Three quarks of masses 2, 5 and 5 with linear forces alone

In the 3D continuum (ħ = 1), with no exchange symmetry imposed, H = p₁²/4 + p₂²/10 + p₃²/10 + Σ rᵢⱼ. Bound the lowest energy E at zero total momentum.

Final and intermediate bounds are rounded outwards (lower ones down, upper ones up), with their coefficients rounded in the safe direction. Gaps come from the printed numbers.

1. Sharing the kinetic energy. Each of these momenta is conjugate to its pair's separation, and is squared using p₁ + p₂ + p₃ = 0:
k₁₂ = 2p₁/3 − p₂/3, k₁₂² = 2p₁²/3 + p₂²/3 − 2p₃²/9
k₁₃ = 2p₁/3 − p₃/3, k₁₃² = 2p₁²/3 − 2p₂²/9 + p₃²/3
k₂₃ = p₂/2 − p₃/2, k₂₃² = −p₁²/4 + p₂²/2 + p₃²/2
The kinetic energy is at least 0.216k₁₂² + 0.216k₁₃² + 0.152k₂₃², term by term:
p₁²: (2/3)·0.216 + (2/3)·0.216 − (1/4)·0.152 = 1/4
p₂²: (1/3)·0.216 − (2/9)·0.216 + (1/2)·0.152 = 0.1
p₃²: −(2/9)·0.216 + (1/3)·0.216 + (1/2)·0.152 = 0.1

2. The pairs. H is at least the sum of three pair Hamiltonians, each its ak² plus its potential. If φu > 0 and Q = r(h − ε)(φu)/φ ≥ 0, then h ≥ ε, by Barta's inequality. The polynomial u is the series solution of Q = 0, cut off and rounded down.
As 0.216 ≥ 1/4.63, pairs 12 and 13 are each at least h/4.63, with h = −∇² + 4.63r.
ε = 6.31, φ = exp(−3.2r): Q = −ru″ − (2 − 6.4r)u′ + (6.4 − 16.55r + 4.63r²)u.
Then u = 1 + 3.2r + 4.06r² + 2.46r³ gives Q ≥ 0.05r + 0.102r² + 10.59r³ − 21.92r⁴ + 11.38r⁵ ≥ 0, as 21.92² ≤ 4·10.59·11.38.
As 0.152 ≥ 1/6.58, pair 23 is at least h/6.58, with h = −∇² + 6.58r.
ε = 7.98, φ = exp(−3.6r): Q = −ru″ − (2 − 7.2r)u′ + (7.2 − 20.94r + 6.58r²)u.
Then u = 1 + 3.6r + 5.15r² + 3.53r³ gives Q ≥ 0.076r² + 17.51r³ − 40.04r⁴ + 23.22r⁵ ≥ 0, as 40.04² ≤ 4·17.51·23.22.
So E ≥ 6.31/4.63 + 6.31/4.63 + 7.98/6.58 ≥ 3.938.

3. A Gaussian. Take ψ = exp(−(3r₁₂² + 3r₁₃² + 5r₂₃²)/2), and read its coefficients as conductances, with Laplacian
L = [6, −3, −3; −3, 8, −5; −3, −5, 8].
With node 3 grounded, its inverse is [8, 3; 3, 6]/39.
The resistances Rᵢⱼ are 8 (12), 8 (13) and 6 (23), over 39. Each component of rᵢⱼ has the variance Rᵢⱼ/2, so ⟨r⟩ = 2√(R/π) and ⟨1/r⟩ = 2/√(πR), while ⟨pᵢ²⟩ = 3Lᵢᵢ/2. The kinetic energy is (3/4)(6/2 + 8/5 + 8/5) = 4.65, and Σ⟨r⟩ = 2(√8 + √8 + √6)/√(39π) ≤ 1.4647.

4. The upper bound. Stretching that state by t gives ⟨H⟩ ≤ 4.65/t² + 1.4647t. At t = 1.85, E ≤ 4.069.

Result: 3.938 ≤ E ≤ 4.069. The gap is 9.6% of the trial state's kinetic energy, 4.65/1.85² ≈ 1.36. Exact pair levels, which guided each ε, would give 4.053, and a basis of Gaussians gives 4.059 (both uncertified).

Second case. With no exchange symmetry imposed, H = p₁²/4 + p₂²/10 + p₃²/10 + Σ (rᵢⱼ − 1/(10rᵢⱼ)).

1. Sharing the kinetic energy. As in the last case.

2. The pairs.
As 0.216 ≥ 1/4.63, pairs 12 and 13 are each at least h/4.63, with h = −∇² − 0.463/r + 4.63r.
ε = 5.65, φ = exp(−3.3r): Q = −ru″ − (2 − 6.6r)u′ + (6.137 − 16.54r + 4.63r²)u.
Then u = 1 + 3.06r + 3.73r² + 2.17r³ gives Q ≥ 0.017 + 0.05522r + 0.1046r² + 8.756r³ − 18.63r⁴ + 10.04r⁵ ≥ 0, as 18.63² ≤ 4·8.756·10.04.
As 0.152 ≥ 1/6.58, pair 23 is at least h/6.58, with h = −∇² − 0.658/r + 6.58r.
ε = 6.91, φ = exp(−3.7r): Q = −ru″ − (2 − 7.4r)u′ + (6.742 − 20.6r + 6.58r²)u.
Then u = 1 + 3.37r + 4.50r² + 2.84r³ gives Q ≥ 0.002 + 0.05854r + 0.017r² + 11.66r³ − 28.90r⁴ + 18.68r⁵ ≥ 0, as 28.90² ≤ 4·11.66·18.68.
So E ≥ 5.65/4.63 + 5.65/4.63 + 6.91/6.58 ≥ 3.490.

3. A Gaussian. Take ψ = exp(−(r₁₂² + r₁₃² + 2r₂₃²)/2), and read its coefficients as conductances, with Laplacian
L = [2, −1, −1; −1, 3, −2; −1, −2, 3].
With node 3 grounded, its inverse is [3, 1; 1, 2]/5.
The resistances Rᵢⱼ are 3 (12), 3 (13) and 2 (23), over 5. The kinetic energy is (3/4)(2/2 + 3/5 + 3/5) = 1.65, Σ⟨1/r⟩ = 2√(5/π)·(1/√3 + 1/√3 + 1/√2) ≥ 4.6975, and Σ⟨r⟩ = 2(√3 + √3 + √2)/√(5π) ≤ 2.4618.

4. The upper bound. Stretching that state by t gives ⟨H⟩ ≤ 1.65/t² + 2.4618t − 0.46975/t. At t = 1.04, E ≤ 3.635.

Result: 3.490 ≤ E ≤ 3.635. The gap is 9.5% of the trial state's kinetic energy, 1.65/1.04² ≈ 1.53. Exact pair levels would give 3.603, and a basis of Gaussians gives 3.613 (both uncertified).